Two spin-½ fermions in a double well, in one dimension

Two spin-½ fermions (ħ = m = 1) move in the continuum on the whole line, in the potential v(x) = −4 exp(−(x + 1.25)²) − 4 exp(−(x − 1.25)²). They have the softened dipolar repulsion w(r) = 0.5/(r² + 0.5625)^(3/2). E is the lowest singlet, and E′ the lowest triplet.

Bounds, including those on v and orbital energies, are rounded outwards (lower ones down, upper ones up). Tabulated gaps come from the printed numbers.

Cutting the line at ±5 with Neumann conditions can only lower E, and v ≥ −0.001 outside. With one or two particles out there, their repulsion dropped and the rest bounded as below, the energy is at least −2.927 − 0.001 = −2.928 or −2 × 0.001 = −0.002. So a lower bound for |x| < 5 holds on the whole line, up to −2.928.

Inside the cuts, orbitals 1 to 3 have energies of at least −2.927, −2.731, −1.165. Dropping w gives E ≥ −2 × 2.927 = −5.854.

A preliminary trial state gives E ≤ −5.65. Bazley's inequality w ≥ P[P(w + c)⁻¹P]⁻¹P − c holds for any projection P and shift c > 0. If P keeps the orbital products with energy under the cutoff −5.65 + c, all others stay at or above −5.65, and a finite matrix gives the bound. For the orbitals (1,1) alone, ⟨w⟩ ≈ 0.371 would become 1/3.289 − 0.15 ≈ 0.154 at c = 0.15. The cutoff −5.5 keeps (1,1) and (1,2), where 1/(w + 0.15) ≈ [[3.289, 0], [0, 1.610]]. From unrounded entries and orbital energies, H becomes [[−5.69901, 0], [0, −5.18652]], which gives −5.700. The best trial state's main configurations in the first eight orbitals have these uncertified weights.
orbitals | energy | in that matrix's lowest state | in the best trial state
(1,1) | −2 × 2.927 = −5.854 | 1.0000 | 0.7723
(2,2) | −2 × 2.731 = −5.462 | left out | 0.2254
(1,3) | −2.927 − 1.165 = −4.092 | left out | 0.0017
(3,3) | −2 × 1.165 = −2.330 | left out | 0.0003
all others | – | under 0.0005 | 0.0003

Rayleigh–Ritz with walls at ±5 gives upper bounds, and gaps are relative to w's effect, 0.196.
c | cutoff | Neumann states | lower | upper | gap | time
0.15 | −5.5 | 2 | −5.70 | −5.48 | 112% | 40 ms
2 | −3.65 | 5 | −5.6602 | −5.6559 | 2.2% | 40 ms
5 | −0.65 | 22 | −5.65844 | −5.65792 | 0.27% | 40 ms
10 | 4.35 | 68 | −5.658270 | −5.658188 | 0.042% | 50 ms
30 | 24.35 | 238 | −5.6582464 | −5.6582417 | 0.0024% | 0.11 s
So −5.6582464 ≤ E ≤ −5.6582417. Even without w, the enclosures of the orbital energies would leave a gap of 2.2×10⁻⁶. Removing one particle leaves one particle in [−2.92655, −2.92654], costing 2.7316917 to 2.7317064.

The same method encloses the other state.
state | bound without w (inside the cuts) | main orbitals and weight | lower | upper | minus E
lowest triplet | −5.658 | (1,2), over 99% | −5.6052395 | −5.6052352 | [0.0530022, 0.0530112]

Other repulsions give:
w | E | E′ − E
0.05/(r² + 0.5625)^(3/2) | [−5.81857, −5.81856] | [0.16646, 0.16648]
0.125/(r² + 0.5625)^(3/2) | [−5.77585, −5.77584] | [0.13179, 0.13181]
0.25/(r² + 0.5625)^(3/2) | [−5.72359, −5.72358] | [0.09272, 0.09274]
0.75/(r² + 0.5625)^(3/2) | [−5.61499, −5.61498] | [0.03444, 0.03446]